He₄⁶⁺ as a chain with a short middle bond: a lower bound from the local energy of a Jastrow function, built term by term from a shortlist

Two electrons move around these fixed nuclei, with positions (x, y, z) in bohr:
  1: charge 2 at (0, 0, −3.6)
  2: charge 2 at (0, 0, −1)
  3: charge 2 at (0, 0, 1)
  4: charge 2 at (0, 0, 3.6)
E is the ground-state energy. In atomic units, without the constant repulsion between the nuclei, H = −∇²/2 + V, where ∇ acts on the coordinates of both electrons, u is the distance between them, and V is 1/u plus the sum over electrons and nuclei of −(charge)/(distance). Write Δ for ∇².
A variational calculation with many Gaussians gives −8.018, a little above E (computed). The task is to prove a lower bound without a basis set.

Terms that are alike share a coefficient, and are written as sums:
  Σ is over all the nuclei
  Σ_A is over nuclei 1 and 4
  Σ_B is over nuclei 2 and 3
  Σ_K is over the pair (2, 3), 2.0 apart
  Σ_L is over the pairs (1, 2) and (4, 3), 2.6 apart
Inside a sum, a is an electron's distance from the first nucleus and b from the second. So |∇a| = 1 and Δa = 2/a, and c = ∇a·∇b is the cosine of the angle between the directions to the two nuclei. Also r² = x² + y² + z². A term for one electron stands for its sum over both.
Terms for both electrons depend on u and, inside a sum, on the electrons' distances a₁ and a₂ from the nucleus, on Hylleraas's coordinates s = a₁ + a₂ and t = a₁ − a₂, and on the scalar product h of their positions measured from it. In those terms p = a₁a₂, and c is instead h/p, the cosine of the angle between the electrons. Then
  |∇s|² = 2, |∇t|² = 2, |∇u|² = 2, |∇h|² = (s² + t²)/2, ∇s·∇t = 0, ∇s·∇u = s(1 − c)/u, ∇s·∇h = sc, ∇t·∇u = t(1 + c)/u, ∇t·∇h = −tc, ∇u·∇h = −u, Δs = 2s/p, Δt = −2t/p, Δu = 4/u, Δh = 0.
They may also use v = z/√(0.5 + r²) and w = z/(0.5 + r²), with a subscript for the electron.

The local energy of φ = exp(−S) is
  W = Hφ/φ = V + ΔS/2 − |∇S|²/2.
For any state ψ, integration by parts gives ⟨ψ|H − W|ψ⟩ = ∫|∇ψ − ψ∇φ/φ|²/2 ≥ 0, so E ≥ inf W (Barta's inequality). Here S must be finite inside the region. It may have cusps, but no kink across a surface, which would add a delta function to W. W is concave in the coefficients of S, so optimizing them is a convex problem with one constraint for each configuration, and only a few constraints are active. Adding a multiple of f to S changes W at the rate Δf/2 − ∇S·∇f. It can raise the best bound by at most its coefficient times the sum of these rates, weighted by the active constraints' Lagrange multipliers. Limits are for ε → 0⁺. Where W diverges, the constraint is that its leading coefficient is not negative, and the rates are those of that coefficient. The rates use the printed coefficients. Multipliers and optimized values are only computed. The multipliers add up to 1, apart from those where W diverges, and negligible ones are left out. “Proved” means that W ≥ the bound was verified for all configurations by interval arithmetic on boxes, with 1/r as a coordinate far away, and with each pole bounded through its coefficient. In six dimensions that is costly, so only the last S is proved. To keep it affordable, the optimization holds the coefficient of each pole at a nucleus above 0.024, and that of 1/u above 0.15. The proved bound is rounded down, and the gaps and the final percentage come from the printed energies.

Start with S = α Σ_A(a) + β Σ_B(a), a product of orbitals on all the nuclei. W's poles at the nuclei must not be negative, so α ≥ 2 and β ≥ 2. But far away all the ∇a are parallel, so |∇S|² tends to at least 128, and the best bound is only −64. S needs each cusp only near its own nucleus.

The first new term comes from a scan of logarithms and reciprocals of sums over the nuclei, with constants sized from the charges and the variational calculation. Every candidate in turn is added, with all the coefficients roughly optimized, and one is picked by how much of the gap to the computed E it closes, with a penalty for its length. The other candidates shown are sampled afterwards, favouring those that gain, but leaving out any that beat it or nearly tie.

Round 1. About 40 candidates are tried for a term γf, including these:
  f = ln(Σ(exp(−2.5a))), for which, with m for the sum, ∇m = Σ((−2.5 exp(−2.5a))∇a), Δm = Σ((6.25 − 5/a) exp(−2.5a)) and Δf = Δm/m − |∇m|²/m².
  f = ln(Σ(1/(2 + a²))), for which, with m for the sum, ∇m = Σ((−2a/(2 + a²)²)∇a), Δm = Σ(8a²/(2 + a²)³ − 6/(2 + a²)²) and Δf = Δm/m − |∇m|²/m².
  f = ln(0.5 Σ_A(exp(−1.5a)) + Σ_B(exp(−1.5a))).
  f = 1/Σ(1/(3 + a)), for which, with m for the sum, ∇m = Σ((−1/(3 + a)²)∇a), Δm = Σ(2/(3 + a)³ − 2/(a(3 + a)²)) and Δf = 2|∇m|²/m³ − Δm/m².
With all the coefficients optimized again:
  f | best γ | bound
  ln(Σ(exp(−2.5a))) | −0.74 | −9.38
  ln(Σ(1/(2 + a²))) | no gain (meaning under about 1% of what is left to gain)
  ln(0.5 Σ_A(exp(−1.5a)) + Σ_B(exp(−1.5a))) | −1.4 | −8.37
  1/Σ(1/(3 + a)) | 18 | −9.44
Keep ln(0.5 Σ_A(exp(−1.5a)) + Σ_B(exp(−1.5a))), so that S = α Σ_A(a) + β Σ_B(a) + γ ln(0.5 Σ_A(exp(−1.5a)) + Σ_B(exp(−1.5a))).
Refined further, the optimum has γ ≈ −1.41, β ≈ 0.0262 and α ≈ 0.0885, and before rounding gives inf W ≈ −8.38 (computed), which leaves a gap of 0.36 to the computed E.
At the optimum, the active constraints are:
  (1) electron 1 at (0.44, 0, −0.71), 0.53 from nucleus 2; electron 2 at (−0.67, 0, 1.4), 0.78 from nucleus 3; u ≈ 2.4: multiplier 1
  (2) electron 1 at (ε, 0, 1), on nucleus 3; electron 2 at (0.1, 0, −1.7), 0.71 from nucleus 2; u ≈ 2.7: εW → β − 1.41γ − 2 (to three digits), multiplier 0.89

Later terms often gain nothing until others are there, so a larger search, which is not shown, first makes a shortlist. From about 200 simple terms, sized in the same way, it adds many to S, picking each to reduce the mean square of W's shortfall below a goal near the computed E. It then drops the least useful of them until 10 are left, and repeats the adding and dropping twice more.
The later rounds go back to the S of round 1, and only decide in what order to add these terms, and when to stop. Each optimizes roughly with every unused one, then fully with the three that look best, and keeps the best of those. Their pairs are tried too, and the best pair is kept instead if it does clearly better and none of the three gains much alone. Only then are the pairs shown, without near-ties. A few other terms are drawn at random for comparison. They are never kept, and are left out if they nearly tie with the best of the three, or beat it.

Round 2. The shortlist has 10 candidates for a term δf, and these look best:
  f = Σ_K(ln(1 + (a − b)²)), Δf = Σ_K(4(a − b)/(a(1 + (a − b)²)) − 4(a − b)/(b(1 + (a − b)²)) + 4(1 − c)/(1 + (a − b)²) + 8(a − b)²(c − 1)/(1 + (a − b)²)²).
  f = Σ(u/(3 + s)²), Δf = Σ(4/(u(3 + s)²) − 4s(1 − c)/(u(3 + s)³) − 4su/(p(3 + s)³) + 12u/(3 + s)⁴).
  f = v₁v₂.
Others, for comparison:
  f = Σ_L(ln(1 + ab)), Δf = Σ_L(2a/(b(1 + ab)) + 2b/(a(1 + ab)) + 2c/(1 + ab) − a²/(1 + ab)² − b²/(1 + ab)² − 2abc/(1 + ab)²).
  f = Σ_B(u²/(1 + s)), Δf = Σ_B(12/(1 + s) − 4s(1 − c)/(1 + s)² − 2su²/(p(1 + s)²) + 4u²/(1 + s)³).
  f = Σ_B(t²/(3 + s)²), Δf = Σ_B(4/(3 + s)² − 4t²/(p(3 + s)²) − 4st²/(p(3 + s)³) + 12t²/(3 + s)⁴).
One term drawn for comparison is left out, because its weighted sum of rates is unreliable.
With all the coefficients optimized again:
  f | rates at (1), (2) | weighted sum | best δ | bound
  Σ_K(ln(1 + (a − b)²)) | 0.15, −0.80 | −0.56 | −0.039 | −8.362
  Σ(u/(3 + s)²) | −0.067, −0.029 | −0.093 | −0.36 | −8.357
  v₁v₂ | 0.23, 0 | 0.23 | 0.13 | −8.364
  Σ_L(ln(1 + ab)) | −1.5, 2.6 | 0.81 | no gain
  Σ_B(u²/(1 + s)) | −1.7, −0.53 | −2.2 | −0.011 | −8.361
  Σ_B(t²/(3 + s)²) | 0.15, −0.24 | −0.064 | no gain
Some pairs, as δf + ηg:
  f | g | best δ, η | bound
  Σ_K(ln(1 + (a − b)²)) | v₁v₂ | −0.030, 0.092 | −8.36
  Σ(u/(3 + s)²) | v₁v₂ | −0.46, 0.17 | −8.33
Keep Σ(u/(3 + s)²) and v₁v₂, so that S = α Σ_A(a) + β Σ_B(a) + γ ln(0.5 Σ_A(exp(−1.5a)) + Σ_B(exp(−1.5a))) + δ Σ(u/(3 + s)²) + ηv₁v₂.
Refined further, the optimum has η ≈ 0.167, δ ≈ −0.46, γ ≈ −1.4, β ≈ 0.0415 and α ≈ 0.0587, and before rounding gives inf W ≈ −8.33 (computed), which leaves a gap of 0.31.
At the optimum, the active constraints are:
  (1) electron 1 at (0.53, 0, −0.62), 0.65 from nucleus 2; electron 2 at (0.6, 0, 1.64), 0.88 from nucleus 3; u ≈ 2.3: multiplier 0.6
  (2) electron 1 at (−0.7, 0, 0.8), 0.73 from nucleus 3; electron 2 at (0.7, 0, −0.8), 0.73 from nucleus 2; u ≈ 2.1: multiplier 0.27
  (3) electron 1 at (0.6, 0, −0.6), 0.72 from nucleus 2; electron 2 at (−0.7, 0, 1.6), 0.92 from nucleus 3; u ≈ 2.6: multiplier 0.13
  (4) electron 1 at (ε, 0, 1), on nucleus 3; electron 2 at (0.8/ε, 0, −0.6/ε), far away: εW → β − 1.41γ − 2 (to three digits), multiplier 1.3

Round 3. The shortlist has eight candidates for a term ζf, and these look best:
  f = Σ_L((a − b)²), Δf = Σ_L(12 − 4a/b − 4b/a − 4c).
  f = Σ(t²/(1 + s)²), Δf = Σ(4/(1 + s)² − 4t²/(p(1 + s)²) − 4st²/(p(1 + s)³) + 12t²/(1 + s)⁴).
  f = z²/(1 + r²)², Δf = 2/(1 + r²)² − 28z²/(1 + r²)³ + 24r²z²/(1 + r²)⁴.
Others, for comparison:
  f = Σ_L(ab/(0.2 + a + b)), Δf = Σ_L(2a/(b(0.2 + a + b)) + 2b/(a(0.2 + a + b)) + 2c/(0.2 + a + b) − 2a(2 + c)/(0.2 + a + b)² − 2b(2 + c)/(0.2 + a + b)² + 4ab(1 + c)/(0.2 + a + b)³).
  f = Σ_K(ab/(0.2 + a + b)), Δf = Σ_K(2a/(b(0.2 + a + b)) + 2b/(a(0.2 + a + b)) + 2c/(0.2 + a + b) − 2a(2 + c)/(0.2 + a + b)² − 2b(2 + c)/(0.2 + a + b)² + 4ab(1 + c)/(0.2 + a + b)³).
With all the coefficients optimized again:
  f | rates at (1), (2), (3), (4) | weighted sum | best ζ | bound
  Σ_L((a − b)²) | 6.0, 4.5, 6.8, −5.2 | −1.1 | −0.0077 | −8.33
  Σ(t²/(1 + s)²) | 0.47, 0.80, 0.49, 0 | 0.56 | 0.024 | −8.33
  z²/(1 + r²)² | 0.15, 0.22, 0.24, 0 | 0.18 | 0.19 | −8.31
  Σ_L(ab/(0.2 + a + b)) | −1.05, −0.881, −1.21, 0.929 | 0.18 | 0.14 | −8.32
  Σ_K(ab/(0.2 + a + b)) | −0.92, −0.92, −0.99, 0.91 | 0.25 | 0.070 | −8.32
Keep z²/(1 + r²)², so that S = α Σ_A(a) + β Σ_B(a) + γ ln(0.5 Σ_A(exp(−1.5a)) + Σ_B(exp(−1.5a))) + δ Σ(u/(3 + s)²) + ηv₁v₂ + ζz²/(1 + r²)².
Refined further, the optimum has ζ ≈ 0.197, η ≈ 0.306, δ ≈ −0.4, γ ≈ −1.38, β ≈ 0.0688 and α ≈ 0.0645, and before rounding gives inf W ≈ −8.306 (computed), which leaves a gap of 0.29.
At the optimum, the active constraints are:
  (1) electron 1 at (0.36, 0, 0.75), 0.44 from nucleus 3; electron 2 at (0.82, 0, −1.47), 0.95 from nucleus 2; u ≈ 2.3: multiplier 0.52
  (2) electron 1 at (0.64, 0, −0.67), 0.72 from nucleus 2; electron 2 at (−0.72, 0, 1.56), 0.91 from nucleus 3; u ≈ 2.6: multiplier 0.37
  (3) electron 1 at (0, 0, 0.4), 0.60 from nucleus 3; electron 2 at (0, 0, 1.9), 0.90 from nucleus 3; u ≈ 1.5: multiplier 0.1
  (4) electron 1 at (0.4, 0, 0.8), 0.45 from nucleus 3; electron 2 at (0.4, 0, −0.8), 0.45 from nucleus 2; u ≈ 1.6: multiplier 0.01
  (5) electron 1 at (ε, 0, 1), on nucleus 3; electron 2 at (0.8/ε, 0, −0.6/ε), far away: εW → β − 1.41γ − 2 (to three digits), multiplier 1

Round 4. The shortlist has seven candidates for a term κf, and these look best:
  f = Σ_L((a − b)²).
  f = Σ(t²/(1 + s)²).
  f = Σ_K(ln(1 + (a − b)²)).
Others, for comparison:
  f = Σ_A(ln(0.2 + a)), Δf = Σ_A(2/(a(0.2 + a)) − 1/(0.2 + a)²).
  f = Σ_B(t²/(3 + s)), Δf = Σ_B(4/(3 + s) − 4t²/(p(3 + s)) − 2st²/(p(3 + s)²) + 4t²/(3 + s)³).
  f = ln(Σ(1/(3 + a))), for which, with m for the sum, ∇m = Σ((−1/(3 + a)²)∇a), Δm = Σ(2/(3 + a)³ − 2/(a(3 + a)²)) and Δf = Δm/m − |∇m|²/m².
With all the coefficients optimized again:
  f | rates at (1), (2), (3), (4), (5) | weighted sum | best κ | bound
  Σ_L((a − b)²) | 1.5, 7.9, −1.8, −7.6, −5.2 | −1.8 | no gain
  Σ(t²/(1 + s)²) | 0.41, 0.51, −0.27, 0.75, 0 | 0.38 | 0.021 | −8.301
  Σ_K(ln(1 + (a − b)²)) | 0.20, 0.54, 0.43, 0.38, −0.80 | −0.45 | −0.030 | −8.296
  Σ_A(ln(0.2 + a)) | −0.118, −0.0361, 0.807, −0.213, 0 | 0.0039 | no gain
  Σ_B(t²/(3 + s)) | 0.34, 0.83, −0.61, 1.2, −3.0 | −2.6 | no gain
  ln(Σ(1/(3 + a))) | 0.0986, 0.198, −0.114, −0.0587, −0.132 | −0.019 | no gain
Some pairs, as κf + νg:
  f | g | best κ, ν | bound
  Σ(t²/(1 + s)²) | Σ_L((a − b)²) | 0.021, −0.0048 | −8.295
  Σ_K(ln(1 + (a − b)²)) | Σ_L((a − b)²) | −0.073, −0.0076 | −8.283
  Σ_K(ln(1 + (a − b)²)) | Σ(t²/(1 + s)²) | −0.031, 0.021 | −8.290
Keep Σ_K(ln(1 + (a − b)²)) and Σ_L((a − b)²), so that S = α Σ_A(a) + β Σ_B(a) + γ ln(0.5 Σ_A(exp(−1.5a)) + Σ_B(exp(−1.5a))) + δ Σ(u/(3 + s)²) + ηv₁v₂ + ζz²/(1 + r²)² + κ Σ_K(ln(1 + (a − b)²)) + ν Σ_L((a − b)²).
Refined further, the optimum has ν ≈ −0.00746, κ ≈ −0.0707, ζ ≈ 0.2, η ≈ 0.225, δ ≈ −0.382, γ ≈ −1.3, β ≈ 0.0872 and α ≈ 0.112, and before rounding gives inf W ≈ −8.283 (computed), which leaves a gap of 0.27.
At the optimum, the active constraints are:
  (1) electron 1 at (0.45, 0, 0.89), 0.46 from nucleus 3; electron 2 at (0.46, 0, −0.89), 0.47 from nucleus 2; u ≈ 1.8: multiplier 0.37
  (2) electron 1 at (−0.56, 0, 1.49), 0.74 from nucleus 3; electron 2 at (0.83, 0, −0.28), 1.1 from nucleus 2; u ≈ 2.3: multiplier 0.33
  (3) electron 1 at (0.6, 0, −0.86), 0.62 from nucleus 2; electron 2 at (−0.6, 0, 0.86), 0.62 from nucleus 3; u ≈ 2.1: multiplier 0.26
  (4) electron 1 at (0, 0, 1.17), 0.17 from nucleus 3; electron 2 at (0, 0, 4), 0.40 from nucleus 4; u ≈ 2.8: multiplier 0.04
  (5) electron 1 at (ε, 0, 1), on nucleus 3; electron 2 at (0.8/ε, 0, −0.6/ε), far away: εW → β − 1.41γ − 0.8κ − 5.2ν − 2 (to three digits), multiplier 0.49
  (6) electron 1 at (ε, 0, 3.6), on nucleus 4; electron 2 at (0.2/ε, 0, −1/ε), far away: εW → α − 1.44γ − 5.2ν − 2 (to three digits), multiplier 0.076

Round 5. The shortlist has five candidates for a term τf, and these look best:
  f = Σ_K(ln(a + b)), Δf = Σ_K(2/(a(a + b)) + 2/(b(a + b)) − 2(1 + c)/(a + b)²).
  f = Σ(t²/(1 + s)²).
  f = ln(0.7 Σ_A(exp(−1.5a)) + Σ_B(exp(−1.5a))).
Others, for comparison:
  f = Σ_K(ab/(0.2 + a + b)).
  f = Σ_L((a − b)³), Δf = Σ_L(−6a²/b + 30a + 6b²/a − 30b − 12ac + 12bc).
  f = ln(2 Σ_A(exp(−a)) + Σ_B(exp(−a))).
  f = Σ(u³/(0.5 + s)³), Δf = Σ(24u/(0.5 + s)³ − 18su(1 − c)/(0.5 + s)⁴ − 6su³/(p(0.5 + s)⁴) + 24u³/(0.5 + s)⁵).
The rates are left out, because not all their weighted sums are reliable.
With all the coefficients optimized again:
  f | best τ | bound
  Σ_K(ln(a + b)) | −0.079 | −8.278
  Σ(t²/(1 + s)²) | 0.035 | −8.274
  ln(0.7 Σ_A(exp(−1.5a)) + Σ_B(exp(−1.5a))) | 1.7 | −8.265
  Σ_K(ab/(0.2 + a + b)) | no gain
  Σ_L((a − b)³) | no gain
  ln(2 Σ_A(exp(−a)) + Σ_B(exp(−a))) | 0.37 | −8.276
  Σ(u³/(0.5 + s)³) | 0.047 | −8.273
Some pairs, as τf + ξg:
  f | g | best τ, ξ | bound
  Σ(t²/(1 + s)²) | Σ_K(ln(a + b)) | 0.024, −0.074 | −8.271
  ln(0.7 Σ_A(exp(−1.5a)) + Σ_B(exp(−1.5a))) | Σ_K(ln(a + b)) | 2.1, −0.17 | −8.251
  ln(0.7 Σ_A(exp(−1.5a)) + Σ_B(exp(−1.5a))) | Σ(t²/(1 + s)²) | 1.7, 0.033 | −8.258
Keep ln(0.7 Σ_A(exp(−1.5a)) + Σ_B(exp(−1.5a))) and Σ_K(ln(a + b)), so that S = α Σ_A(a) + β Σ_B(a) + γ ln(0.5 Σ_A(exp(−1.5a)) + Σ_B(exp(−1.5a))) + δ Σ(u/(3 + s)²) + ηv₁v₂ + ζz²/(1 + r²)² + κ Σ_K(ln(1 + (a − b)²)) + ν Σ_L((a − b)²) + τ ln(0.7 Σ_A(exp(−1.5a)) + Σ_B(exp(−1.5a))) + ξ Σ_K(ln(a + b)).
Refined further, the optimum has ξ ≈ −0.172, τ ≈ 2.09, ν ≈ −0.0338, κ ≈ −0.0745, ζ ≈ 0.197, η ≈ 0.209, δ ≈ −0.396, γ ≈ −3.38, β ≈ 0.0395 and α ≈ 0.222, and before rounding gives inf W ≈ −8.252 (computed), which leaves a gap of 0.23.
At the optimum, the active constraints are:
  (1) electron 1 at (0.34, 0, 0.76), 0.42 from nucleus 3; electron 2 at (0.6, 0, −1.21), 0.64 from nucleus 2; u ≈ 2.0: multiplier 0.52
  (2) electron 1 at (−0.5, 0, 1.36), 0.62 from nucleus 3; electron 2 at (0.94, 0, −0.27), 1.2 from nucleus 2; u ≈ 2.2: multiplier 0.32
  (3) electron 1 at (−0.02, 0, 0.22), 0.78 from nucleus 3; electron 2 at (0.64, 0, 2.29), 1.4 from nucleus 3; u ≈ 2.2: multiplier 0.1
  (4) electron 1 at (0.7, 0, −0.2), 1.1 from nucleus 2; electron 2 at (−0.9, 0, 2.1), 1.4 from nucleus 3; u ≈ 2.8: multiplier 0.03
  (5) electron 1 at (0.01, 0, 1.17), 0.17 from nucleus 3; electron 2 at (0.5, 0, 4.9), 1.4 from nucleus 4; u ≈ 3.8: multiplier 0.03
  (6) electron 1 at (ε, 0, 1), on nucleus 3; electron 2 at (0.8/ε, 0, −0.6/ε), far away: εW → β − 1.41γ − 0.8κ − 5.2ν − 1.41τ + 0.5ξ − 2 (to three digits), multiplier 0.57

Round 6. The shortlist has three candidates for a term θf:
  f = (w₁ − w₂)²/(1 + u).
  f = Σ(t²/(1 + s)²).
  f = Σ(t²/((1 + s)(1 + u))), Δf = Σ(4/((1 + s)(1 + u)) − 4t²/(p(1 + s)(1 + u)) − 4t²(2 + c)/(u(1 + s)(1 + u)²) + 4t²/((1 + s)(1 + u)³) − 2st²/(p(1 + s)²(1 + u)) + 2st²(1 − c)/(u(1 + s)²(1 + u)²) + 4t²/((1 + s)³(1 + u))).
Others, for comparison:
  f = 1/Σ(a), for which, with m for the sum, ∇m = Σ((1)∇a), Δm = Σ(2/a) and Δf = 2|∇m|²/m³ − Δm/m².
  f = ln(Σ(1/(3 + a)²)), for which, with m for the sum, ∇m = Σ((−2/(3 + a)³)∇a), Δm = Σ(6/(3 + a)⁴ − 4/(a(3 + a)³)) and Δf = Δm/m − |∇m|²/m².
  f = Σ_A(ln(1 + s)), Δf = Σ_A(2s/(p(1 + s)) − 2/(1 + s)²).
  f = Σ_B(t²u/(3 + s)³), Δf = Σ_B(4t²(2 + c)/(u(3 + s)³) + 4u/(3 + s)³ − 4t²u/(p(3 + s)³) + 6st²(c − 1)/(u(3 + s)⁴) − 6st²u/(p(3 + s)⁴) + 24t²u/(3 + s)⁵).
With all the coefficients optimized again:
  f | rates at (1), (2), (3), (4), (5), (6) | weighted sum | best θ | bound
  (w₁ − w₂)²/(1 + u) | −0.463, 0.499, 0.671, 0.365, −0.0385, 0 | −0.0042 | no gain
  Σ(t²/(1 + s)²) | 0.52, 0.43, −0.36, 0.18, −1.1, 0 | 0.34 | 0.022 | −8.246
  Σ(t²/((1 + s)(1 + u))) | 0.058, 0.53, −0.78, 0.21, −1.4, 0 | 0.086 | no gain
  1/Σ(a) | −0.0027, 0.031, −0.019, 0.021, −0.00054, −0.012 | 0.00039 | no gain
  ln(Σ(1/(3 + a)²)) | 0.15, 0.48, −0.14, 0.37, −0.38, −0.37 | 0.0064 | no gain
  Σ_A(ln(1 + s)) | 0.0086, −0.0021, 0.12, 0.014, −0.15, 0 | 0.012 | 0.34 | −8.249
  Σ_B(t²u/(3 + s)³) | 0.12, 0.047, −0.028, 0.036, −0.39, 0 | 0.064 | no gain
Some pairs, as θf + ωg:
  f | g | best θ, ω | bound
  Σ(t²/((1 + s)(1 + u))) | (w₁ − w₂)²/(1 + u) | 0.0095, −0.00024 | −8.251
  Σ(t²/(1 + s)²) | (w₁ − w₂)²/(1 + u) | 0.021, 0.0028 | −8.246
  Σ(t²/(1 + s)²) | Σ(t²/((1 + s)(1 + u))) | 0.21, −0.19 | −8.224
Keep Σ(t²/(1 + s)²) and Σ(t²/((1 + s)(1 + u))), so that S = α Σ_A(a) + β Σ_B(a) + γ ln(0.5 Σ_A(exp(−1.5a)) + Σ_B(exp(−1.5a))) + δ Σ(u/(3 + s)²) + ηv₁v₂ + ζz²/(1 + r²)² + κ Σ_K(ln(1 + (a − b)²)) + ν Σ_L((a − b)²) + τ ln(0.7 Σ_A(exp(−1.5a)) + Σ_B(exp(−1.5a))) + ξ Σ_K(ln(a + b)) + θ Σ(t²/(1 + s)²) + ω Σ(t²/((1 + s)(1 + u))).
Refined further, the optimum has ω ≈ −0.182, θ ≈ 0.204, ξ ≈ −0.238, τ ≈ 2, ν ≈ −0.0399, κ ≈ −0.0824, ζ ≈ 0.195, η ≈ 0.186, δ ≈ −0.981, γ ≈ −3.28, β ≈ 0.0664 and α ≈ 0.183, and before rounding gives inf W ≈ −8.224 (computed), which leaves a gap of 0.21.
The search went on, but no later round gained much, so the rest of the shortlist is left unused.

With the coefficients rounded one at a time, optimizing the rest again, and with room left for the interval arithmetic,
  S = 0.18 Σ_A(a) + 0.07 Σ_B(a) − 3.267 ln(0.5 Σ_A(exp(−1.5a)) + Σ_B(exp(−1.5a))) − Σ(u/(3 + s)²) + 0.15v₁v₂ + 0.2z²/(1 + r²)² − 0.09 Σ_K(ln(1 + (a − b)²)) − 0.037 Σ_L((a − b)²) + 2 ln(0.7 Σ_A(exp(−1.5a)) + Σ_B(exp(−1.5a))) − 0.2 Σ_K(ln(a + b)) + 0.22 Σ(t²/(1 + s)²) − 0.2 Σ(t²/((1 + s)(1 + u)))
is proved to give E ≥ −8.25. Without the electrons' repulsion the energy would be −8.726 (computed), so the bound recovers about 67% of what the repulsion adds.